Rydberg blockade on a 30-site patch of the honeycomb lattice, at detuning Δ = −1

30 atoms sit on a triangular grid of spacing 1 (dots are empty):
   .   1   2   .   3   4
 5   6   .   7   8   .   9
   .  10  11   .  12  13
 .  14   .  15  16   .  17
   .  18  19   .  20  21
22  23   .  24  25   .  26
   .  27  28   .  29  30
A radius of 1.9 blockades 97 pairs. No such pair may be doubly excited. In units of half the Rabi frequency, H = −Σ σˣᵢ − Δk on the allowed configurations, where k counts excited atoms and Δ = −1. Bound the lowest energy E₀.

Bounds, including those on Hψ/ψ, ⟨k⟩ and the cliques' levels, are rounded outwards (lower ones down, upper ones up). Widths come from the printed bounds.

Keeping the blockade only inside the cliques {1,5,6,10}, {2,7,8,11}, {3,4,9}, {12,15,16,20}, {13,17,21}, {14}, {18,22,23,27}, {19,24,25,28}, {26,29,30} enlarges the space, which can only lower the energy. Each clique is then a superatom whose drive grows as √size, with lowest level −(−1 + √(1 + 4×4))/2 > −1.562, −(−1 + √(1 + 4×3))/2 > −1.303 and −(−1 + √(1 + 4×1))/2 > −0.619, so E₀ ≥ −5×1.562 − 3×1.303 − 0.619 = −12.338.

Off-diagonal elements are ≤ 0, so E₀ ≥ min Hψ/ψ for any ψ > 0 (Barta). The N(k) configurations with k excitations leave at most F(k) atoms free to be excited. Take ψ = 0.42ᵏ. Then Hψ/ψ (last column) is lowest for an excited set that leaves the most free:
k | N | such a set | its free atoms | F | −k/0.42 + k − 0.42F ≥
0 | 1 | {} | {1…30} | 30 | −12.6
1 | 30 | {5} | {2,3,4,7,8,9,11…30} | 26 | −12.31
2 | 338 | {2,5} | {3,4,9,12…30} | 22 | −12.01
3 | 1836 | {5,14,22} | {2,3,4,7,8,9,12,13,15,16,17,20,21,24,25,26,28,29,30} | 19 | −12.13
4 | 5142 | {2,5,14,22} | {3,4,9,12,13,15,16,17,20,21,24,25,26,28,29,30} | 16 | −12.25
5 | 7435 | {2,5,14,22,28} | {3,4,9,12,13,15,16,17,20,21,26,29,30} | 13 | −12.37
6 | 5413 | {2,3,5,14,22,28} | {13,15,16,17,20,21,26,29,30} | 9 | −12.07
7 | 1920 | {2,3,5,14,15,22,28} | {13,17,21,26,29,30} | 6 | −12.19
8 | 331 | {2,3,5,13,14,15,22,28} | {26,29,30} | 3 | −12.31
9 | 25 | {1,8,9,14,15,21,22,28,29} | {} | 0 | −12.43
So this ψ gives E₀ ≥ −12.60. From above, ψ = 0.35ᵏ weights the rows by N×0.1225ᵏ, mostly k = 0 (6.9%), k = 1 (25.3%), k = 2 (35.0%), k = 3 (23.3%), k = 4 (8.0%) and k = 5 (1.4%). The unrounded weights give ⟨k⟩ ≥ 2.048, so E₀ ≤ −(−1 + 2/0.35)⟨k⟩ ≤ −9.65.

Now let ψ be any function of k. Barta gives E₀ ≥ −12.18 if every ratio r(k) = ψ(k+1)/ψ(k) has F(k)r(k) ≤ 12.18 + k − k/r(k−1). Rounding each down:
  r(0) = 12.18/30 → 0.406
  r(1) = (12.18 + 1 − 1/0.406)/26 → 0.41219
  r(2) = (12.18 + 2 − 2/0.41219)/22 → 0.423994
  r(3) = (12.18 + 3 − 3/0.423994)/19 → 0.426548
  r(4) = (12.18 + 4 − 4/0.426548)/16 → 0.425149
  r(5) = (12.18 + 5 − 5/0.425149)/13 → 0.416878
  r(6) = (12.18 + 6 − 6/0.416878)/9 → 0.420811
  r(7) = (12.18 + 7 − 7/0.420811)/6 → 0.424242
  r(8) = (12.18 + 8 − 8/0.424242)/3 → 0.440946
and finally 12.18 + 9 − 9/0.440946 ≈ 0.77 ≥ 0. This is a tridiagonal eigenproblem with squared off-diagonals (k+1)F(k) = 30, 52, 66, 76, 80, 78, 63, 48, 27. Rayleigh's upper bound replaces F(k) by its mean (k+1)N(k+1)/N(k), giving 30, 2²×338/30 ≈ 45.1, 3²×1836/338 ≈ 48.9, 4²×5142/1836 ≈ 44.8, 5²×7435/5142 ≈ 36.1, 6²×5413/7435 ≈ 26.2, 7²×1920/5413 ≈ 17.4, 8²×331/1920 ≈ 11.0, 9²×25/331 ≈ 6.12.

Barta's and Rayleigh's bounds, each optimized separately, with parameters counted after symmetry and widths relative to the 9.8085 that driving provably gains:
  ψ(k), from the two tridiagonal eigenvalues (9 parameters): [−12.1800, −9.6722], 26%
  a factor per excited atom (17 parameters, 0.1 s): [−12.0491, −9.7814], 23%
  × a function of k (25 parameters, 0.5 s): [−10.9623, −9.7878], 12%
  × a factor per free atom (41 parameters, 2 s): [−9.9639, −9.8077], 1.6%
  × pair factors at distance 2 in the blockade graph (113 parameters, 29 s): [−9.8727, −9.8081], 0.66%
  eigenvector (all 22,471 configurations): [−9.8086, −9.8085]

Elsewhere ψ(k) gives [−6.24, −5.63] at Δ = −4, [−16.03, −12.06] at Δ = 0, [−27.18, −21.00] at Δ = 2 and [−181.35, −180.30] at Δ = 20. For large Δ the ends approach −9Δ − 27/Δ and −9Δ − 6.12/Δ.